Spin-3/2 Ising model on the bcc lattice, with J₁, J₂ and D

The infinite bcc lattice consists of the integer points (x, y, z) with all three coordinates even or all odd, with metric R² = x² + y² + z². Each site has a doubled spin S = ±1 or ±3, and H = Σ J SᵢSⱼ + Σ D Sᵢ², counting each pair once, with couplings labelled by symmetry class.

class | R² | example | pairs per site
1 | 3 | (0,0,0) to (1,1,1) | 4
2 | 4 | (0,0,0) to (2,0,0) | 3

Bound the ground-state energy per site, E₀, for (J₁, J₂, D) = (4, 3, 12), (−2, 1, 5), (4, 3, 2), (2, 1, 1) and (5, 3, 13).

With spatial averages Q = ⟨S²⟩ and C = ⟨SᵢSⱼ⟩, the energy per site is E = 4J₁C₁ + 3J₂C₂ + DQ. An inequality that holds in every state of a small cluster can be averaged over all the cluster's symmetry images. That makes it a linear constraint on these moments in any configuration, periodic or not. Below, a, b, c, … are the values on a cluster's sites, in order, and brackets give the classes of their pairs. Each step adds a constraint that the last optimum violates, and minimizes E again. The steps were picked from a wider search, with the final certificate known.

For (4, 3, 12), E = 12Q + 16C₁ + 9C₂. Term by term, E ≥ −213 at the moments (Q, C₁, C₂) = (1, −9, −9).
On the pair a (0,0,0), b (1,1,1) [in class 1], ⟨(a+b)²⟩ = 2Q + 2C₁, so L₁ = Q + C₁ ≥ 0. It was −8 at the last optimum; now linear programming gives E ≥ −117 at (9, −9, −9).
On the triangle a (0,0,0), b (2,0,0), c (1,1,1) [ac, bc in class 1; ab in 2], ⟨(a+b+c)²⟩ = 3Q + 4C₁ + 2C₂ ≥ 1, as the sum is odd, so L₂ = −1 + 3Q + 4C₁ + 2C₂ ≥ 0. It was −28; now E ≥ −5 at (1, 4, −9).
On (0,0,0), (2,0,0) [in class 2], ⟨(a+b)²⟩ = 2Q + 2C₂, so L₃ = Q + C₂ ≥ 0. It was −8, but (9, −2, −9) still reaches −5.
On the sites of L₂, (2a+2b+c)² ≥ 1 gives L₄ = −1 + 9Q + 8C₁ + 8C₂ ≥ 0. It was −8; now E ≥ −3 at (9, −3, −7).
On the tetrahedron a (0,0,0), b (2,0,0), c (1,−1,1), d (1,1,1) [ac, ad, bc, bd in 1; ab, cd in 2], ⟨(a+b+c+d)²⟩ = 4Q + 8C₁ + 4C₂, so L₅ = Q + 2C₁ + C₂ ≥ 0. It was −4; now E ≥ 3 at (1, 0, −1).
The certificate is E − 3 = L₃ + 8L₅ + 3(−1 + Q), in which no term is negative. From above, a search of periodic cells suggests S = −1 where x + y + z ≡ 0, 1 mod 4; otherwise S = +1 (4-site cell). Per cell SᵢSⱼ sums to 0 over 16 and −12 over 12 pairs, which matches the optimum, so E₀ = 3.
Relative to the ordering energy (a uniformly random configuration’s energy minus this one’s), 60 − 3 = 57, the gap went 379%, 211%, 14%, 14%, 11%, 0, and dropping one constraint reopens it to 11% (L₅). Dropping just L₃ costs nothing. The simpler choice of S = −1 where x ≡ 0 mod 2; otherwise S = +1 (2-site cell) has moments (1, −1, 1), so the certificate's nonzero term is L₃ = 2, and it lies 2 above the lower bound.

For (−2, 1, 5), E = 5Q − 8C₁ + 3C₂. With L₁ to L₅, E ≥ −70 at (1, 9, −1).
On the sites of L₁, ⟨(b−a)²⟩ = 2Q − 2C₁, so L₆ = Q − C₁ ≥ 0. It was −8; now E ≥ −54 at (9, 9, −9).
On the sites of L₂, (2a+2b−3c)² ≥ 1 gives L₇ = −1 + 17Q − 24C₁ + 8C₂ ≥ 0. It was −136; now E ≥ −26/3 at (9, 10/3, −9).
On the sites of L₂, (a+b−c)² ≥ 1 gives L₈ = −1 + 3Q − 4C₁ + 2C₂ ≥ 0. It was −16/3; now E ≥ −6 at (9, 6, −1).
On the sites of L₅, ⟨(c+d−a−b)²⟩ = 4Q − 8C₁ + 4C₂, so L₉ = Q − 2C₁ + C₂ ≥ 0. It was −4; now E ≥ 0 at (1, 1, 1).
The certificate is E = 2L₆ + 3L₉. Take S = +3 everywhere. Per cell SᵢSⱼ sums to 36 over 4 and 27 over 3 pairs, and the moments are (9, 9, 9), so E₀ = 0.
Relative to the ordering energy, 25, the gap went 280%, 216%, 35%, 24%, 0, and dropping one constraint reopens it to 6.4% (L₆) or 24% (L₉).

For (4, 3, 2), E = 2Q + 16C₁ + 9C₂. With L₁ to L₉, E ≥ −63 at (9, 0, −9).
The certificate is E + 63 = 8L₅ + 6(9 − Q) + (9 + C₂). Take S = −3 where x + y + z ≡ 0, 1 mod 4; otherwise S = +3 (4-site cell). Per cell SᵢSⱼ sums to 0 over 16 and −108 over 12 pairs, which matches the optimum, so E₀ = −63.
Relative to the ordering energy, 10 + 63 = 73, dropping one constraint reopens the gap to 41% (L₅). For general couplings the multipliers are 2J₁ on L₅, 2J₁ − D on (9 − Q) and 3J₂ − 2J₁ on (9 + C₂). Varying D alone, the proof holds for D ≤ 8.

For (2, 1, 1), E = Q + 8C₁ + 3C₂. With L₁ to L₉, E ≥ −36 at (9, −9, 9).
The certificate is E + 36 = 3L₅ + 2(9 − Q) + 2(9 + C₁). Take S = −3 where x ≡ 0 mod 2; otherwise S = +3 (2-site cell). Per cell SᵢSⱼ sums to −72 over 8 and 54 over 6 pairs, which matches the optimum, so E₀ = −36.
Relative to the ordering energy, 5 + 36 = 41, dropping one constraint reopens the gap to 29% (L₅). As C₂ = 9 + L₅ + (9 − Q) − 2(9 + C₁), and C₂ ≤ 9 always, any configuration within ε of E₀ has 9 − ε ≤ C₂ ≤ 9.

For (5, 3, 13), E = 13Q + 20C₁ + 9C₂. With L₁ to L₉, E ≥ 2 at (1, −1, 1).
The certificate is E − 2 = 2L₁ + 9L₅ + 2(−1 + Q). Take S = −1 where x ≡ 0 mod 2; otherwise S = +1 (2-site cell). Per cell SᵢSⱼ sums to −8 over 8 and 6 over 6 pairs, which matches the optimum, so E₀ = 2.
Relative to the ordering energy, 65 − 2 = 63, dropping one constraint reopens the gap to 13% (L₁) or 32% (L₅). For general couplings the multipliers are 4J₁ − 6J₂ on L₁, 3J₂ on L₅ and 3J₂ + D − 4J₁ on (−1 + Q). Varying D alone, the proof holds for D ≥ 11. Below 11 the structure is beaten by S = −3 where x ≡ 0 mod 2; otherwise S = +3 (2-site cell), with moments (9, −9, 9).

The searches whose results were kept took 0.3 s.